Charge transfer with five strictly correlated electrons on 10 sites of a square lattice

A finite lattice model has five electrons, at most one per site. The sites are A (0,0), B (1,0), C (0,1), D (5,0), E (6,0), F (4,1), G (5,1), H (6,1), J (4,2), K (5,2):

  A B       D E
  C       F G H
          J K

The softened Coulomb pair energy 120/(r + 2) is rounded to w = 40, 35, 30, 28, 25, 23, 21, 20, 20, 19, 17, 17, 16, 15, 15 at squared distances r² = 1, 2, 4, 5, 8, 10, 13, 16, 17, 20, 25, 26, 29, 36, 37. For 0 ≤ x ≤ 0.8 the mean occupations are ρ = A 1 − x, B 0.5, C 0.4, D 0.5, E 0.2 + x, F 0.9 − x, G 0.3, H 0.6, J 0.2 + x, K 0.4. A plan is a mixture of configurations (lists of occupied sites) with these means, and V(x) is the least mean repulsion of any plan.

The pair energies are
   B  C  D  E  F  G  H  J  K
A 40 40 17 15 20 17 15 19 16
B    35 20 17 23 20 17 21 19
C       17 15 20 17 15 20 17
D          40 35 40 35 28 30
E             28 35 40 25 28
F                40 30 40 35
G                   40 35 40
H                      28 35
J                         40

Lower bounds. For a potential u on the sites, let c be the least of repulsion minus summed u over the 252 configurations. Averaging over a plan gives V(x) ≥ c + Σ u_i ρ_i(x), a line of slope u_E + u_J − u_A − u_F. Each u below is optimal at the stated x, and a configuration that attains c is in brackets.
1. At x = 0, u = (5, 8, 0, 28, 14, 35, 38, 21, 23, 24) has c = 252 − 97 = 155 (ABDFH) and Σuρ = 95.5 − 3x, so V ≥ 250.5 − 3x.
2. At x = 0.8, u = (0, 10, 2, 40, 37, 38, 47, 40, 35, 37) has c = 258 − 149 = 109 (ADEJK) and Σuρ = 127.3 + 34x, so V ≥ 236.3 + 34x.
3. Lines 1 and 2 cross at x ≈ 0.38, where u = (4, 7, 0, 30, 24, 33, 38, 28, 23, 25) has c = 240 − 92 = 148 (ABDHJ) and Σuρ = 99.8 + 10x, so V ≥ 247.8 + 10x.
4. Lines 1 and 3 cross at x ≈ 0.21, where u = (4, 7, 0, 27, 20, 34, 38, 27, 24, 25) has c = 240 − 89 = 151 (ABDHJ) and Σuρ = 98 + 6x, so V ≥ 249 + 6x.
5. Lines 2 and 3 cross at x ≈ 0.48, where u = (4, 13, 0, 39, 33, 39, 47, 37, 33, 35) has c = 240 − 126 = 114 (ABDHJ) and Σuρ = 128.6 + 23x, so V ≥ 242.6 + 23x.
6. Lines 1 and 4 cross at x ≈ 0.17, where u = (4, 7, 0, 27, 14, 34, 38, 21, 24, 25) has c = 257 − 100 = 157 (ABDGJ) and Σuρ = 93.2, so V ≥ 250.2.
7. Lines 2 and 5 cross at x ≈ 0.57, where u = (0, 9, 1, 41, 36, 39, 48, 39, 33, 35) has c = 264 − 151 = 113 (ADEFK) and Σuρ = 126.1 + 30x, so V ≥ 239.1 + 30x.

Upper bounds. At both ends, and wherever the highest line changes, a plan attains it:
x = 0: 0.2 ABEFK + 0.2 ACDFK + 0.2 ACFGH + 0.1 ABDFH + 0.1 ABDHJ + 0.1 ABFGH + 0.1 ADFHJ costs 0.2·241 + 0.2·247 + 0.2·254 + 0.1·252 + 0.1·240 + 0.1·262 + 0.1·267 = 250.5.
Lines 1 and 6, x = 0.3/3 = 0.1: 0.2 ABDHJ + 0.2 ABEFK + 0.1 ACDFK + 0.1 ACEFG + 0.1 ACFGH + 0.1 ADFHJ + 0.1 ADFHK + 0.1 BCFGH costs 0.2·240 + 0.2·241 + 0.1·247 + 0.1·247 + 0.1·254 + 0.1·267 + 0.1·268 + 0.1·257 = 250.2.
Lines 6 and 4, x = 1.2/6 = 0.2: 0.2 ABDHJ + 0.2 ADFHK + 0.2 BCEFK + 0.1 ABEGJ + 0.1 ACEFG + 0.1 ACFGH + 0.1 ADFHJ costs 0.2·240 + 0.2·268 + 0.2·237 + 0.1·244 + 0.1·247 + 0.1·254 + 0.1·267 = 250.2.
Lines 4 and 3, x = 1.2/4 = 0.3: 0.3 ADFHK + 0.2 ABEGJ + 0.2 BCDHJ + 0.1 ACEFG + 0.1 AEFHJ + 0.1 BCEFK costs 0.3·268 + 0.2·244 + 0.2·236 + 0.1·247 + 0.1·260 + 0.1·237 = 250.8.
Lines 3 and 5, x = 5.2/13 = 0.4: 0.2 ADFHK + 0.2 BCDHJ + 0.2 BCEGJ + 0.1 ABEGJ + 0.1 ADEFK + 0.1 AEFHJ + 0.1 AEFHK costs 0.2·268 + 0.2·236 + 0.2·240 + 0.1·244 + 0.1·264 + 0.1·260 + 0.1·262 = 251.8.
Lines 5 and 7, x = 3.5/7 = 0.5: 0.2 AEFHK + 0.2 BCDHJ + 0.2 BCEGJ + 0.1 ADEFK + 0.1 ADEJK + 0.1 ADGHJ + 0.1 BEFHJ costs 0.2·262 + 0.2·236 + 0.2·240 + 0.1·264 + 0.1·258 + 0.1·274 + 0.1·269 = 254.1.
Lines 7 and 2, x = 2.8/4 = 0.7: 0.3 ADEJK + 0.2 BEGHJ + 0.1 BCDHJ + 0.1 BCEGJ + 0.1 BEFHJ + 0.1 CDEHJ + 0.1 CEFHK costs 0.3·258 + 0.2·278 + 0.1·236 + 0.1·240 + 0.1·269 + 0.1·263 + 0.1·263 = 260.1.
x = 0.8: 0.3 BEGHJ + 0.2 ADEJK + 0.2 CDEJK + 0.1 BCEHJ + 0.1 BEFHJ + 0.1 CDEHJ costs 0.3·278 + 0.2·258 + 0.2·260 + 0.1·233 + 0.1·269 + 0.1·263 = 263.5.
Mixing neighbouring plans attains it in between, so V is exact throughout. Its greatest sag below its end-to-end chord is 5.2, and relative to that the largest gap was 44% with 2 lines, 20% with 3 or 4 and 9.8% with 5 or 6.

At a kink two potentials are optimal, so their difference stops a combination of counts n from fluctuating:
x | slope | in every optimal plan
0.1 | −3 → 0 | 2n(JK) + n(CEGH) = 3
0.2 | 0 → 6 | n(EH) = 1
0.3 | 6 → 10 | 4n(E) + 3n(D) + n(H) − n(FJ) = 3, and also n(DE) = 1
0.4 | 10 → 23 | n(JK) − 3n(BF) − 9n(AC) = −11, and also n(AC) = 1
0.5 | 23 → 30 | 3n(E) + 2n(DH) + n(CG) − 4n(AB) = 1, and also n(AB) = 1
0.7 | 30 → 34 | n(JK) − n(A) − 2n(DFG) = −1, and also n(DFG) = 1
For any bias b between 10 and 23, V(x) − bx is least at x = 0.4.